How low can the lattice energy of rigid-ion Ag₂MnF₄ be, over all crystal structures?

Ions are modelled as classical hard spheres with central point charges: Ag⁺ of radius 1.15 Å, Mn²⁺ of radius 0.85 Å and F⁻ of radius 1.35 Å. Two ions that don't overlap have the energy Z_i Z_j/r, with r in Å, so the unit is e²/(4πε₀ Å), about 14.4 eV. The radii only define a model, which needn't reproduce a real compound. Bound E₀, the infimum of the Ewald energy per formula unit over all periodic arrangements with the composition Ag₂MnF₄, at any density and with any cell.

Bounds are rounded outwards (lower ones down, upper ones up), and the separate crystals' energies up. Gaps come from the printed bounds, as does the final percentage saved, which is rounded up.

Onsager spreads each charge over its ion's surface. By Newton's theorem no pair energy changes, and the total with the self-energies Z²/(2R) is a nonnegative field energy. So E₀ ≥ −(2/1.15 + 4/0.85 + 4/1.35)/2 ≈ −(1.7391 + 4.7059 + 2.963)/2 ≥ −4.71. Shells of like sign may overlap, since that only lowers their repulsion. So the cations' shells can grow by δ if the anions' shrink by δ. The best δ solves 2/(1.15 + δ)² + 4/(0.85 + δ)² = 4/(1.35 − δ)², and δ = 0.33 gives E₀ ≥ −(2/1.48 + 4/1.18 + 4/1.02)/2 ≈ −(1.3514 + 3.3898 + 3.9216)/2 ≥ −4.332.

The contact distances are Ag–Ag 2.3, Ag–Mn 2, Ag–F 2.5, Mn–Mn 1.7, Mn–F 2.2, F–F 2.7, and the radius ratios are 0.85 and 0.63. Each structure type (or its antitype) below has its free parameters tuned within a range and is shrunk until ions touch. Only the nearest shells are listed.
type | F around Ag | F around Mn | touching, to 0.5% | volume (Å³) | E, at most
K₂NiF₄ (c/a = 2.95) | 1 at 2.50, 4 at 2.85 | 6 at 2.20, 16 at 4.93 | Ag–F, Mn–F | 127 | −3.449
spinel | 6 at 2.51, 8 at 4.35–4.37 | 4 at 2.20, 12 at 4.18 | Ag–F, Mn–F | 128 | −3.416
The first is I4/mmm with a = 4.409 and c/a = 2.953, Ag at (0, 0, 0.361), Mn at (0, 0, 0), F at (0, 1/2, 0) and (0, 0, 0.169). Separate crystals, 2 AgF (CsCl type, −0.705 each) + MnF₂ (rutile type, −2.186), give −3.596, which is lower.
The K₂NiF₄ type lies 0.883 above the better smearing bound. No shells overlap in it, so all of that is field energy.

More generally, replace each pair energy by a smooth h_ij(r) that is no larger beyond contact. If the matrix of Fourier transforms ĥ_ij(k) is positive semidefinite, the sum of h over all pairs and self-pairs is a sum of squares over k, so E₀ ≥ −[2h_AgAg(0) + h_MnMn(0) + 4h_FF(0)]/2. A semidefinite program takes h_ij as a Gaussian-smoothed pair energy plus a polynomial in r² times a Gaussian, and interval arithmetic verifies it. Its dual is the relaxed optimum, a set of neighbour shells (uncertified, and counted only above 0.02 neighbours) that no crystal need have. Gaps are relative to the best lattice energy found.
method | F touching Ag | F touching Mn | h_AgAg(0), h_MnMn(0), h_FF(0) | lower bound | gap | seconds (per Gaussian width)
ionic radii | – | – | 0.870, 4.706, 0.741 | −4.71 | 31% | –
shifted radii | – | – | 0.6757, 3.3898, 0.9804 | −4.332 | 20% | –
degree 3 | 6.63 | 13.5 | 0.650, 3.087, 0.883 | −3.960 | 10% | 0.3
degree 7 | 5.5 | 12.8 | 0.6031, 2.9865, 0.8904 | −3.878 | 7.8% | 0.7
degree 15 | 5.37 | 12.8 | 0.6116, 3.0535, 0.8656 | −3.870 | 7.6% | 0.99
degree 23 | 5.37 | 12.8 | 0.611, 3.053, 0.866 | −3.870 | 7.6% | 2.6
So −3.870 ≤ E₀ ≤ −3.596.

nearest shells | relaxed optimum | K₂NiF₄ type
Ag around Ag | 3.06 at 5.06, 10.2 at 6.32 | 1 at 3.62, 4 at 4.25
Mn around Ag | 4.51 at 3.39, 2.54 at 4.72 | 4 at 3.61, 1 at 4.70
F around Ag | 5.37 at 2.50, 14.7 at 4.59 | 1 at 2.50, 4 at 2.85
Mn around Mn | 7.68 at 3.03, 7.88 at 4.37 | 4 at 4.41, 4 at 6.24
F around Mn | 12.8 at 2.20, 35.8 at 4.24 | 6 at 2.20, 16 at 4.93
F around F | 9.58 at 2.70, 16.9 at 4.12 | 6 at 3.11–3.12, 2 at 3.76
Without the hard cores between like charges, the gap grows by less than a hundredth of itself.

So forming Ag₂MnF₄ from the separate crystals above can save at most 7.7% of their lattice energy.